Thermal correlation of the spin-½ XXZ model on the triangular lattice at T = 16

The infinite triangular lattice has a site at each integer (x,y). Bonds join sites that differ by (1,0), (0,1) or (1,−1). Each site has Pauli matrices X, Y, Z, and H is the sum of −XᵢXⱼ − YᵢYⱼ + 2 ZᵢZⱼ over bonds. Bound ⟨Z₁Z₂⟩, where spin 1 is on the site at (0,0) and spin 2 is on the site at (1,0), in any equilibrium state at temperature T = 16 that has all of H's symmetries.

Bounds are rounded outwards (lower ones down, upper ones up), unless marked "about". Gaps come from the printed numbers.

In equilibrium no local operator a can lower the free energy, which gives the energy–entropy balance ⟨a†[H,a]⟩/T ≥ ⟨a†a⟩ ln(⟨a†a⟩/⟨aa†⟩). The right side is convex, and so at least its tangent (1 + t)⟨a†a⟩ − c⟨aa†⟩ whenever c ≥ eᵗ.

Number the nearby sites 3 = (−1,0), 4 = (0,1), 5 = (0,−1), 6 = (1,−1), 7 = (−1,1), 8 = (2,0), 9 = (1,1), 10 = (2,−1). Then [H, X₁] = 2iZ₁Y₂ + 2iZ₁Y₃ + 4iY₁Z₂ + 4iY₁Z₃ + 2iZ₁Y₄ + 2iZ₁Y₅ + 4iY₁Z₄ + 4iY₁Z₅ + 2iZ₁Y₆ + 2iZ₁Y₇ + 4iY₁Z₆ + 4iY₁Z₇ and [H, Z₁] = 2iY₁X₂ + 2iY₁X₃ − 2iX₁Y₂ − 2iX₁Y₃ + 2iY₁X₄ + 2iY₁X₅ − 2iX₁Y₄ − 2iX₁Y₅ + 2iY₁X₆ + 2iY₁X₇ − 2iX₁Y₆ − 2iX₁Y₇, and so on. Symmetry, with complex conjugation, reduces the averages needed below to m₁ = ⟨Z₁Z₂⟩, m₂ = ⟨X₁X₂⟩, m₃ = ⟨Z₂Z₃⟩ and m₄ = ⟨Z₂Z₅⟩. Each inequality is scaled to whole numbers.

For a lower bound:
The positive operator (1 + Z₂Z₄)(1 + Z₁Z₄) gives 1 + 3m₁ ≥ 0.
So m₁ ≥ −1/3.

For an upper bound:
a = X₁X₂ + Y₁Y₂ has ⟨a†a⟩ = 2 − 2m₁, ⟨aa†⟩ = 2 − 2m₁ and ⟨a†[H,a]⟩ = −48m₁ + 40m₂ + 16m₃ + 32m₄, and with t = 0, c = 1 gives −6m₁ + 5m₂ + 2m₃ + 4m₄ ≥ 0.
a = X₂ − X₁ + iY₁Z₂ − iZ₁Y₂ has ⟨a†a⟩ = 4 + 4m₁, ⟨aa†⟩ = 4 − 4m₁ − 8m₂ and ⟨a†[H,a]⟩ = −8 − 120m₁ + 80m₂ − 16m₃ − 32m₄, and with t = 1/8, c = 17/15 gives −7 − 248m₁ − 61m₂ − 15m₃ − 30m₄ ≥ 0.
a = X₂ + X₁ − iY₁Z₂ − iZ₁Y₂ has ⟨a†a⟩ = 4 + 4m₁, ⟨aa†⟩ = 4 − 4m₁ + 8m₂ and ⟨a†[H,a]⟩ = −24 − 136m₁ + 80m₂ − 16m₃ − 32m₄, and with t = −1/8, c = 23/26 gives −19 − 202m₁ + 157m₂ − 13m₃ − 26m₄ ≥ 0.
Added with weights 55, 7, 1, these make −68 − 2268m₁ + 5m₂ − 8m₃ − 16m₄ ≥ 0. As no m exceeds 1 in size, m₁ ≤ −13/756, about −0.017.

Imposing this for every a on k connected sites, at 12 equally spaced t up to ±0.6875, with stationarity and positive density matrices on k + 1 sites, is a semidefinite program. Gaps are relative to the size of a 14-site cluster's uncertified −0.10.
k | shapes of k sites | unknown averages | m₁ ≥ | m₁ ≤ | gap | time
1 | 1 | 2 | −1.000 | 0.202 | 1202% | 0.09 s
2 | 1 | 6 | −0.334 | −0.030 | 304% | 0.1 s
3 | 3 | 71 | −0.237 | −0.044 | 193% | 3 s

At k = 3, the range is [−0.334, 1.000] without the balance inequalities, [−0.334, −0.043] with only the negative t, [−0.237, −0.043] with only the positive t, and [−0.260, −0.043] with four t up to ±0.5625. Leaving out stationarity changes neither end by as much as 0.001. At other temperatures, with the t spaced to suit, it is [−0.036, −0.023] at T = 64, [−0.084, −0.037] at T = 32, [−0.334, −0.029] at T = 8 and [−0.334, 0.008] at T = 4.